Onsager's bound for Fl

In atomic units and in the continuum, 114 electrons around a fixed charge 114 have H = Σ (pᵢ²/2 − 114/rᵢ) + Σ 1/rᵢⱼ, with 6441 pairs. Bound the lowest energy E.

Final and intermediate bounds are rounded outwards (lower ones down, upper ones up), with their coefficients rounded in the safe direction. Gaps and percentages come from the printed numbers.

1. Bare shells. The repulsion is positive and can be dropped. The levels −6498/n², with 2n² places each, fill as 2, 8, 18, 32, 50, 4, so E ≥ −6498·(2 + 8/4 + 18/9 + 32/16 + 50/25 + 4/36) ≥ −65710.

2. Screened shells. Let v = δ/(e^(δr) − 1). Lowering the centrifugal 1/r² to v² + δv makes −114v solvable (Eckart), with levels −(114/n − nδ/2)²/2 for all ℓ < n. Once n²δ ≥ 228 a level counts as 0, which is higher. Their filled sum is at least
S = −(114 − δ/2)² − 4(57 − δ)² − 9(38 − 3δ/2)² − 16(57/2 − 2δ)² − 25(22.8 − 5δ/2)² = −64980 + 6270δ − 979δ²/4, if δ ≥ 19/3, which unbinds n = 6 and leaves 4 of the 114 at zero energy.
A cloud with potential Q(1/r − v) turns p²/2 − 114/r into Q/114 of the screened operator plus 1 − Q/114 of the bare one, and each is filled separately.

3. One kernel for everything. The kernel w = 1/r − v has a positive Fourier transform (Mathieu's inequality), and w(0) = δ/2. So the w-energy of 114 unit charges and a central −Q, self-energies included, isn't negative: Σ 1/rᵢⱼ ≥ QΣ w(rᵢ) − (114 + Q²)δ/4. Here and below, the rows show the best Q from a scan of integers, and a few others.
Q = 57: E ≥ (1/2)S − (1/2)·65710 − (114/4 + 3249/4)δ ≥ −65350 + 2294δ − 122.4δ², at least −54610 for δ = 9.4.
Q = 75: E ≥ (25/38)S − (13/38)·65710 − (114/4 + 5625/4)δ ≥ −65230 + 2690δ − 161.1δ², at least −54010 for δ = 8.3.
Q = 114: E ≥ S − (114/4 + 12996/4)δ ≥ −64980 + 2992δ − 244.8δ², at least −55860 for δ = 6.4.

4. Onsager's inequality. The kernel (1 − e^(−μr))/r < 1/r is positive definite, and completing its square about a potential u(r)/r with u(0) = 0 gives Σ 1/rᵢⱼ ≥ Σ u(rᵢ)/rᵢ − ½∫(u′² + u″²/μ²)dr − 57μ. For u = Q(1 − rv) the integral term is Q²(δ + δ³/(5μ²))(15 − π²)/36, and (15 − π²)/36 < 1/7. The best μ/δ is near (2Q²/1995)^(1/3).
Q = 57, μ = 1.5δ: E ≥ (1/2)S − (1/2)·65710 − (3249/7 + 3249/(35·1.5²) + 114·1.5/2)δ ≥ −65350 + 2544δ − 122.4δ², at least −52150 for δ = 10.
Q = 85, μ = 1.9δ: E ≥ (85/114)S − (29/114)·65710 − (7225/7 + 7225/(35·1.9²) + 114·1.9/2)δ ≥ −65170 + 3477δ − 182.5δ², at least −48610 for δ = 9.5.
Q = 114, μ = 2.4δ: E ≥ S − (12996/7 + 12996/(35·2.4²) + 114·2.4/2)δ ≥ −64980 + 4212δ − 244.8δ², at least −46870 for δ = 8.6.

5. A trial state. For this bound, take the filling 1s² 2p⁶ 2s² 3d¹⁰ 3s² 3p⁶ 4f¹⁴ 4s² 4p⁶ 4d¹⁰ 5g¹⁸ 5s² 5p⁶ 5d¹⁰ 5f¹⁴ 6h⁴, which needn't be the atom's own. Average over determinants and drop exchange. By Newton's theorem each pair repels by at most ⟨1/r⟩ of its later member, so each subshell sees a point charge Z* and can be hydrogenic. Within a nodeless one there is a further factor 1 − C(4n, 2n)/16ⁿ, at most 5/8 for 1s, 0.73 for 2p, 0.78 for 3d, 0.81 for 4f, 0.83 for 5g and 0.84 for 6h. Some combination of hydrogenic 4f and 5f is orthogonal to the 4f already chosen, and serves as 5f with energy at most −Z*²/50; likewise for 2s, 3s, 3p, 4s, 4p, 4d, 5s, 5p and 5d.
1s²: Z* = 114 − 5/16 = 113.6875, energy −2·113.6875²/2 ≤ −12924
2p⁶: Z* = 114 − 2 − 2.5·0.73 = 110.175, energy −6·110.175²/8 ≤ −9103
2s²: Z* = 114 − 8 − 0.5 = 105.5, energy −2·105.5²/8 ≤ −2782
3d¹⁰: Z* = 114 − 10 − 4.5·0.78 = 100.49, energy −10·100.49²/18 ≤ −5610
3s²: Z* = 114 − 20 − 0.5 = 93.5, energy −2·93.5²/18 ≤ −971
3p⁶: Z* = 114 − 22 − 2.5 = 89.5, energy −6·89.5²/18 ≤ −2670
4f¹⁴: Z* = 114 − 28 − 6.5·0.81 = 80.735, energy −14·80.735²/32 ≤ −2851
4s²: Z* = 114 − 42 − 0.5 = 71.5, energy −2·71.5²/32 ≤ −319
4p⁶: Z* = 114 − 44 − 2.5 = 67.5, energy −6·67.5²/32 ≤ −854
4d¹⁰: Z* = 114 − 50 − 4.5 = 59.5, energy −10·59.5²/32 ≤ −1106
5g¹⁸: Z* = 114 − 60 − 8.5·0.83 = 46.945, energy −18·46.945²/50 ≤ −793
5s²: Z* = 114 − 78 − 0.5 = 35.5, energy −2·35.5²/50 ≤ −50
5p⁶: Z* = 114 − 80 − 2.5 = 31.5, energy −6·31.5²/50 ≤ −119
5d¹⁰: Z* = 114 − 86 − 4.5 = 23.5, energy −10·23.5²/50 ≤ −110
5f¹⁴: Z* = 114 − 96 − 6.5 = 11.5, energy −14·11.5²/50 ≤ −37
6h⁴: Z* = 114 − 110 − 1.5·0.84 = 2.74, energy −4·2.74²/72 ≤ −0.41
The sum is −40299.41, and rounding up, E ≤ −40290.

Result: −46870 ≤ E ≤ −40290. Relative to the trial state's total binding, 40290, the gaps are 63.1% (no repulsion), 34.1% (Onsager, one kernel) and 16.3% (Onsager). Screening with Q = 114 closes 74.1% of the first gap.

Uncertified slack: at Q = 114 and δ = 8.6 the true one-particle levels are 1s² −6017, 2s² −1171, 2p⁶ −1165, 3s² −315, 3p⁶ −309, 3d¹⁰ −297, 4s² −64, 4p⁶ −59, 4d¹⁰ −49, 4f¹⁴ −32, 5s² −0.85, with 52 left near zero. They sum to about −28242, against S ≈ −29160, so step 2 loses 918. A numerical mean field with exchange gives −42692, which is 2402 below the trial bound. That leaves 3260 of the gap 6580 to Onsager's step and that estimate's own error.

Second case. Onsager's bound for Mc⁺. 114 electrons around a fixed charge 115 have H = Σ (pᵢ²/2 − 115/rᵢ) + Σ 1/rᵢⱼ, with 6441 pairs.

1. Bare shells. The levels −13225/(2n²), with 2n² places each, fill as 2, 8, 18, 32, 50, 4, so E ≥ −(13225/2)·(2 + 8/4 + 18/9 + 32/16 + 50/25 + 4/36) ≥ −66860.

2. Screened shells. Their filled sum is at least
S = −(115 − δ/2)² − 4(115/2 − δ)² − 9(115/3 − 3δ/2)² − 16(115/4 − 2δ)² − 25(23 − 5δ/2)² = −66125 + 6325δ − 979δ²/4, if δ ≥ 115/18, which unbinds n = 6 and leaves 4 of the 114 at zero energy.

3. Onsager's inequality. The kernel (1 − e^(−μr))/r < 1/r is positive definite, and completing its square about a potential u(r)/r with u(0) = 0 gives Σ 1/rᵢⱼ ≥ Σ u(rᵢ)/rᵢ − ½∫(u′² + u″²/μ²)dr − 57μ. The best μ/δ is near (2Q²/1995)^(1/3).
Q = 57, μ = 1.5δ: E ≥ (57/115)S − (58/115)·66860 − (3249/7 + 3249/(35·1.5²) + 114·1.5/2)δ ≥ −66500 + 2544δ − 121.4δ², at least −53200 for δ = 10.
Q = 85, μ = 1.9δ: E ≥ (17/23)S − (6/23)·66860 − (7225/7 + 7225/(35·1.9²) + 114·1.9/2)δ ≥ −66320 + 3477δ − 181.0δ², at least −49630 for δ = 9.6.
Q = 114, μ = 2.4δ: E ≥ (114/115)S − (1/115)·66860 − (12996/7 + 12996/(35·2.4²) + 114·2.4/2)δ ≥ −66140 + 4212δ − 242.7δ², at least −47870 for δ = 8.7.
Q = 115, μ = 2.4δ: E ≥ S − (13225/7 + 13225/(35·2.4²) + 114·2.4/2)δ ≥ −66130 + 4233δ − 244.8δ², at least −47840 for δ = 8.6.

4. A trial state.
1s²: Z* = 115 − 5/16 = 114.6875, energy −2·114.6875²/2 ≤ −13153
2p⁶: Z* = 115 − 2 − 2.5·0.73 = 111.175, energy −6·111.175²/8 ≤ −9269
2s²: Z* = 115 − 8 − 0.5 = 106.5, energy −2·106.5²/8 ≤ −2835
3d¹⁰: Z* = 115 − 10 − 4.5·0.78 = 101.49, energy −10·101.49²/18 ≤ −5722
3s²: Z* = 115 − 20 − 0.5 = 94.5, energy −2·94.5²/18 ≤ −992
3p⁶: Z* = 115 − 22 − 2.5 = 90.5, energy −6·90.5²/18 ≤ −2730
4f¹⁴: Z* = 115 − 28 − 6.5·0.81 = 81.735, energy −14·81.735²/32 ≤ −2922
4s²: Z* = 115 − 42 − 0.5 = 72.5, energy −2·72.5²/32 ≤ −328
4p⁶: Z* = 115 − 44 − 2.5 = 68.5, energy −6·68.5²/32 ≤ −879
4d¹⁰: Z* = 115 − 50 − 4.5 = 60.5, energy −10·60.5²/32 ≤ −1143
5g¹⁸: Z* = 115 − 60 − 8.5·0.83 = 47.945, energy −18·47.945²/50 ≤ −827
5s²: Z* = 115 − 78 − 0.5 = 36.5, energy −2·36.5²/50 ≤ −53
5p⁶: Z* = 115 − 80 − 2.5 = 32.5, energy −6·32.5²/50 ≤ −126
5d¹⁰: Z* = 115 − 86 − 4.5 = 24.5, energy −10·24.5²/50 ≤ −120
5f¹⁴: Z* = 115 − 96 − 6.5 = 12.5, energy −14·12.5²/50 ≤ −43
6h⁴: Z* = 115 − 110 − 1.5·0.84 = 3.74, energy −4·3.74²/72 ≤ −0.77
The sum is −41142.77, and rounding up, E ≤ −41140.

Result: −47840 ≤ E ≤ −41140. Relative to the trial state's total binding, 41140, the gaps are 62.5% (no repulsion) and 16.3% (Onsager). Screening with Q = 115 closes 74.0% of the first gap.

Uncertified slack: at Q = 115 and δ = 8.6 the true one-particle levels are 1s² −6127, 2s² −1196, 2p⁶ −1189, 3s² −323, 3p⁶ −318, 3d¹⁰ −306, 4s² −67, 4p⁶ −62, 4d¹⁰ −51, 4f¹⁴ −35, 5s² −1.1, with 52 left near zero. They sum to about −28902, against S ≈ −29832, so step 2 loses 930. A numerical mean field with exchange gives −43584, which is 2444 below the trial bound. That leaves 3326 of the gap 6700 to Onsager's step and that estimate's own error.

Rescaling step 1 shows that a state with kinetic energy T has a nuclear attraction of at most 2√(66860T). In the state of energy E, T = −E ≥ 41140 by the virial theorem, and the repulsion is the attraction less 2T. That falls with T here, so ⟨Σ 1/rᵢⱼ⟩ ≤ 2√(66860·41140) − 2·41140 ≤ 22700.